Frustrating spins 1/2 on a 12-site fragment of the triangular lattice

All 12 sites have spin s = 1/2. H = Σ J Sᵢ·Sⱼ over 23 bonds:
J = 1 on 1–4, 2–4, 3–4, 4–5, 4–6, 4–7, 6–9, 7–9, 8–9, 9–10, 9–11, 9–12
J = x on 1–2, 1–3, 2–5, 3–6, 5–7, 6–7, 6–8, 7–10, 8–11, 10–12, 11–12
As x rises from 0, bound the first point x* at which the ground state's total spin changes.

Bounds are rounded outwards (lower ones down, upper ones up), and the intercepts and slopes of the states' lines are rounded up. Percentages come from the printed bounds.

Write H = A + xB. For x ≤ 0, Lieb–Mattis applies to the sublattices {1,2,3,5,6,7,8,10,11,12} and {4,9}, of spins 10×1/2 = 5 and 2×1/2 = 1, so S = 4. Let E be the lowest energy with S = 4, and F that of the other 6 sectors. Certified diagonalization (<0.1 s) gives, at x = 0:
S | multiplets | energy ≥ | slope ⟨B⟩ ≤
0 | 132 | −3.121 | 1.466
1 | 297 | −3.396 | 1.895
2 | 275 | −3.604 | 2.179
3 | 154 | −3.794 | 2.450
4 | 54 | −3.972 | 2.715
5 | 11 | −0.687 | 2.713
6 | 1 | 2.999 | 2.751

Split B into solvable pieces, with S(…) summing spins:
  0.5 S₆·S(3,7,8) ≥ −0.5×(1/2)×(3/2 + 1) = −0.625; likewise S₇·S(5,6,10)
  0.5 S₁·S(2,3) ≥ −0.5×(1/2)×(1 + 1) = −0.5; likewise S₂·S(1,5), S₁₁·S(8,12) and S₁₂·S(10,11)
  0.5 S₃·S(1,6) ≥ −0.5×(1/2)×(1 + 1) = −0.5; likewise S₅·S(2,7), S₈·S(6,11) and S₁₀·S(7,12)
Pairs in several pieces get their full J: 2×0.5 = 1 on 1–2, 1–3, 3–6, 6–7 (and pairs equivalent by symmetry). So B ≥ −2×0.625 − 4×0.5 − 4×0.5 = −5.25. By Weyl, F ≥ −3.794 − 5.25x while E's state at x = 0 gives E ≤ −3.971 + 2.715x, so x* ≥ 0.177/7.965 ≥ 0.0222.

E and F are concave, so they lie above their chords and below their states' lines ⟨A⟩ + x⟨B⟩. The spin holds while one of E's lines is under F's chords, and has changed once one of F's lines is under E's chords. A coarse scan first finds the spin changed at x = 0.5, so start there.
x = 0.5: E ≥ −2.618 with line −3.968 + 2.703x, and F ≥ −3.761 (S = 1) with line −2.242 − 3.035x.
  −3.971 + 2.715x minus F's chord is −0.177 at 0 and 1.1475 at 0.5, so x* ≥ 0.5×0.177/1.3245 ≥ 0.066.
  −2.242 − 3.035x minus E's chord is 1.73 at 0 and −1.1415 at 0.5, so x* ≤ 0.5×1.73/2.8715 ≤ 0.31.
x = 0.2: E ≥ −3.43 with line −3.971 + 2.711x, and F ≥ −3.322 (S = 3) with line −3.759 + 2.195x.
  [0, 0.2] is safe: at worst, at 0.2, −3.428 < −3.322.
  −3.971 + 2.711x minus F's chord is −0.1068 at 0.2 and 1.1455 at 0.5, so x* ≥ 0.2 + 0.3×0.1068/1.2523 ≥ 0.225.
  −2.242 − 3.035x minus E's chord is 0.581 at 0.2 and −1.1415 at 0.5, so x* ≤ 0.2 + 0.3×0.581/1.7225 ≤ 0.302.
x = 0.35: E ≥ −3.023 with line −3.97 + 2.708x, and F ≥ −3.322 (S = 2) with line −2.902 − 1.197x.
  −3.971 + 2.711x minus F's chord is −0.1068 at 0.2 and 0.29985 at 0.35, so x* ≥ 0.2 + 0.15×0.1068/0.40665 ≥ 0.239.
  −2.902 − 1.197x minus E's chord is 0.2886 at 0.2 and −0.29795 at 0.35, so x* ≤ 0.2 + 0.15×0.2886/0.58655 ≤ 0.274.
x = 0.25: E ≥ −3.294 with line −3.971 + 2.71x, and F ≥ −3.26 (S = 3) with line −3.435 + 0.705x.
  [0.2, 0.25] is safe: at worst, at 0.25, −3.293 < −3.260.
  −3.971 + 2.71x minus F's chord is −0.0335 at 0.25 and 0.2995 at 0.35, so x* ≥ 0.25 + 0.1×0.0335/0.333 ≥ 0.2600.
  −3.435 + 0.705x minus E's chord is 0.03525 at 0.25 and −0.16525 at 0.35, so x* ≤ 0.25 + 0.1×0.03525/0.2005 ≤ 0.2676.
x = 0.27: E ≥ −3.2397 with line −3.9711 + 2.7094x, and F ≥ −3.2456 (S = 3) with line −3.431 + 0.6871x.
  −3.9711 + 2.7094x minus F's chord is −0.03375 at 0.25 and 0.006038 at 0.27, so x* ≥ 0.25 + 0.02×0.03375/0.039788 ≥ 0.2669.
  −3.431 + 0.6871x minus E's chord is 0.034775 at 0.25 and −0.005783 at 0.27, so x* ≤ 0.25 + 0.02×0.034775/0.040558 ≤ 0.2672.

So 0.2669 ≤ x* ≤ 0.2672. The width is 0.11% of the lower end, and Weyl's bound reached 8.3% of that end. To first order in x, S = 3 would cross at (−3.794 + 3.972)/(2.715 − 2.45) ≈ 0.672. Classical spins start to cant near 0.263. Further diagonalization finds a ground state with S = 3 at x = 0.268; S = 1 at x = 0.5; S = 0 at x = 1, 1.5, 2, 3, 5 and 10.